Bounds on the lowest ²A₁ and ⁴E levels of HeH₃²⁺ (regular tetrahedron, R = 1 bohr)

Three electrons move in the continuum around fixed nuclei: He, H(1), H(2) and H(3) form a regular tetrahedron of edge R, where R = 1. In atomic units Ĥ = h₁ + h₂ + h₃ + 1/r₁₂ + 1/r₁₃ + 1/r₂₃, with h = −∇²/2 − 2/r_He − 1/r_H(1) − 1/r_H(2) − 1/r_H(3). Energies omit the nuclear repulsion, 3·1/1 + 3·2/1 = 9. The point group is C3v, with He at (0, 0, 0.49), H(1) at (0.58, 0, −0.33), H(2) at (−0.29, 0.50, −0.33) and H(3) at (−0.29, −0.50, −0.33). In each of the sectors ²A₁ (totally symmetric) and ⁴E (transforming like x), the levels are E₀ ≤ E₁ ≤ …, with each multiplet counted once. Enclose E₀.

Bounds are rounded outwards (lower ones and ρ down, upper ones up). Percentage gaps come from the printed numbers.

The simplest bound unites the centres. With the hydrogen-like g_A = −∇²/2 − 5/r_A, h = (2/5)g_He + (1/5)g_H(1) + (1/5)g_H(2) + (1/5)g_H(3), so dropping the repulsion and filling each g's shells gives at least −28.125 for doublets (1s² 2s) and −18.75 for quartets (1s 2s 2p). The states of h below −0.58 are counted by the eigenvalues above 1 of its Birman–Schwinger kernel. Expanding that in 2024 Sturmians, with a bound on the rest, shows that eigenvalue number 31 is at most 0.941, so there are only 30: 11×a₁ + 9×e + a₂. Gaussian orbitals |i⟩ approximate those, and 3×a₁ + 3×e more allow for correlation. Bounds on their residuals prove h ≥ Σ eᵢ|i⟩⟨i| − 0.58(1 − P), where P projects on all 39. These are the main ones used below, with their radius about the centre of charge, their mean inverse distance from each kind of centre (which shows where they sit) and their e:

orbital | √⟨r²⟩ | ⟨1/r_He⟩ | ⟨1/r_H(1)⟩ | e
1a₁ | 0.776 | 1.91 | 1.22 | −5.242
2a₁ | 1.16 | 1.33 | 1.04 | −3.092
1e | 1.31 | 0.88 | 0.98 | −2.690
3a₁ | 2.04 | 0.72 | 0.60 | −1.951
4a₁ | 2.3 | 0.59 | 0.57 | −1.437
2e | 2.2 | 0.57 | 0.56 | −1.408
3e | 2.3 | 0.51 | 0.53 | −1.355
5a₁ | 2.7 | 0.53 | 0.47 | −1.324
1a₂ | 3.8 | 0.31 | 0.31 | −0.777

Without repulsion a configuration has its bare energy, the sum of its e. Bazley's projection restores part of the repulsion: by Cauchy–Schwarz, 1/r₁₂ is at least the operator that is (Q r₁₂ Q)⁻¹ on a set Q of orbital pairs and 0 elsewhere. One use of it is to split Ĥ into pairs, as half the sum of hᵢ + hⱼ + 2/rᵢⱼ. Each term is then above −6.872 (³A₁) as a triplet and −8.244 (¹A₁) as a singlet. That gives (3/4)(−6.872 − 8.244) ≥ −11.337 for doublets, which have on average 3/2 pairs of each kind, and (3/2)(−6.872) ≥ −10.308 for quartets, whose three pairs are all triplets. With the three projected repulsions kept together, a state with an electron outside P is only known to lie above the other two electrons' bound plus that electron's −0.58. That is a ceiling on the bounds, at −9.307 − 0.58 = −9.887 for doublets and −7.579 − 0.58 = −8.159 for quartets. With all pairs in Q, the sectors with the lowest bounds are:

sector | lowest configuration | bare | configurations | E₀ ≥
²A₁ | (1a₁)² 2a₁ | −5.242 − 5.242 − 3.092 = −13.576 | 3656 | −10.807
²E | (1a₁)² 1e | −5.242 − 5.242 − 2.690 = −13.174 | 6588 | −10.552
²A₂ | (1a₁)² 1a₂ | −5.242 − 5.242 − 0.777 = −11.261 | 2928 | ceiling
⁴E | 1a₁ 2a₁ 1e | −5.242 − 3.092 − 2.690 = −11.024 | 3042 | −8.945
⁴A₂ | 1a₁ (1e)² | −5.242 − 2.690 − 2.690 = −10.622 | 1469 | −8.616
⁴A₁ | 1a₁ 2a₁ 3a₁ | −5.242 − 3.092 − 1.951 = −10.285 | 1586 | −8.546

The next bare energies in ²A₁ are (1a₁)² 3a₁ at −12.435, (1a₁)² 4a₁ at −11.921 and (1a₁)² 5a₁ at −11.808. The next bare energies in ⁴E are 1a₁ 1e 3a₁ at −9.883, 1a₁ 2a₁ 2e at −9.742 and 1a₁ 2a₁ 3e at −9.689. With Q limited to pairs of the lowest orbitals (44 s in all), the ceiling and the first two levels' bounds are:

orbitals | ²A₁ ceiling | E₀ ≥ | E₁ ≥ | ⁴E ceiling | E₀ ≥ | E₁ ≥
2 | −10.023 | −11.395 | −11.047 | −8.513 | −10.339 | −9.885
4 | −10.005 | −11.377 | −11.028 | −8.228 | −9.232 | −9.083
5 | −9.981 | −10.997 | −10.839 | −8.216 | −9.066 | −9.045
8 | −9.979 | −10.977 | −10.724 | −8.207 | −9.052 | −8.983
13 | −9.971 | −10.958 | −10.398 | −8.201 | −9.029 | −8.414
18 | −9.964 | −10.945 | −10.322 | −8.196 | −9.022 | −8.402
30 | −9.959 | −10.935 | −10.313 | −8.193 | −9.013 | −8.260
35 | −9.951 | −10.904 | −10.304 | −8.184 | −8.986 | −8.251
39 | −9.887 | −10.807 | −10.218 | −8.159 | −8.945 | −8.211

For a normalized ψ of K symmetrized correlated Gaussians, λ = ⟨Ĥ⟩ is an upper bound and r = (Ĥ − λ)ψ is the residual. If λ < ρ ≤ E₁, then (Ĥ − E₀)(Ĥ − ρ) ≥ 0, which gives Temple's E₀ ≥ λ − ‖r‖²/(ρ − λ). Even with half its kinetic energy, h is certified to stay above −7.3. So with T the electrons' kinetic energy and any s > 0, Ĥ + c ≥ (T + s)/2 for c = 21.9 + s/2. Dividing the product by Ĥ + c discounts the residual's short wavelengths, and gives the weighted bound E₀ ≥ λ − μ(ρ + c)/(ρ − λ) for a certified μ ≥ 2⟨r|(T + s)⁻¹|r⟩. Both norms are rounded up far enough to cover the rounding of λ.

²A₁ has ρ = −10.218, s = 5 and c = 24.4:

K | λ | ‖r‖² | μ | Temple's bound | weighted bound | seconds
2 | −10.270 | 10.8 | 0.506 | −218.0 | −148.272 | 0.3
4 | −10.521 | 9.97 | 0.295 | −43.5 | −24.329 | 0.8
8 | −10.637 | 6.62 | 0.120 | −26.5 | −14.699 | 2.0
16 | −10.685 | 4.43 | 0.0426 | −20.18 | −11.979 | 5.8
32 | −10.701 | 2.86 | 0.0152 | −16.63 | −11.148 | 20
64 | −10.706 | 1.31 | 0.00384 | −13.40 | −10.818 | 72
128 | −10.7079 | 0.786 | 0.00109 | −12.32 | −10.7395 | 260

In the last row ρ − λ = 0.4899, so the weighted bound subtracts 0.00109·14.182/0.4899 ≤ 0.0316.

⁴E has ρ = −8.211, s = 5 and c = 24.4:

K | λ | ‖r‖² | μ | Temple's bound | weighted bound | seconds
2 | −8.589 | 8.12 | 0.333 | −30.1 | −22.851 | 0.3
4 | −8.775 | 6.69 | 0.186 | −20.7 | −14.114 | 0.7
8 | −8.855 | 4.46 | 0.0880 | −15.79 | −11.068 | 2.0
16 | −8.885 | 2.98 | 0.0457 | −13.31 | −9.983 | 5.6
32 | −8.906 | 2.16 | 0.0154 | −12.02 | −9.265 | 20
64 | −8.912 | 1.19 | 0.00496 | −10.61 | −9.027 | 68
128 | −8.9139 | 0.657 | 0.00130 | −9.849 | −8.9439 | 270

In the last row ρ − λ = 0.7029, so the weighted bound subtracts 0.00130·16.189/0.7029 ≤ 0.0300.

Here are the lower bounds together. In brackets is each one's gap to the best upper bound, relative to the ionization energy (the ion's ground energy, from a separate trial function, less this level's upper bound: −9.246 + 10.707 = 1.461 for ²A₁) and the mean electron repulsion (1.953 for ⁴E).

method | ²A₁ | ⁴E
united centres | −28.125 (1192%) | −18.75 (504%)
bare | −13.576 (196%) | −11.024 (108%)
pairs | −11.337 (43%) | −10.308 (71%)
Bazley, 39 orbitals | −10.807 (6.8%) | −8.945 (1.6%)
Temple | −12.32 (110%) | −9.849 (48%)
weighted | −10.7395 (2.2%) | −8.9439 (1.5%)
E₀ ∈ | [−10.7395, −10.7079] | [−8.9439, −8.9139]

⁴E − ²A₁ is in [1.7640, 1.8256], and the first row whose bound on ⁴E proves that order is "pairs". Adding 9 for the centres puts ²A₁ above −1.740, at least 1.607 above separated ground-state He + H + H⁺ + H⁺ (at most −(2 − 5/16)² − 1/2 ≤ −3.347, by a screened 1s² trial function). Adding 9 for the centres puts ⁴E above 0.056, at least 3.056 above separated ground-state He⁺ + H + H + H⁺ (−2 − 1/2 − 1/2 = −3). The lowest doublet is ²A₁, as the same methods give ²E ≥ −10.552 and at least −9.887 in every other sector. The lowest quartet is ⁴E, as the same methods give ⁴A₂ ≥ −8.616 and ⁴A₁ ≥ −8.546. The last trial functions have these means, which are not bounds (Σ runs over the electrons or their pairs, and equivalent centres are averaged):

state | kinetic energy | r₁₂ | Σ1/rᵢⱼ | Σ1/r_He | Σ1/r_H(1)
²A₁ | 5.532 | 1.50 | 2.592 | 4.521 | 3.263
⁴E | 5.673 | 1.80 | 1.953 | 3.784 | 2.991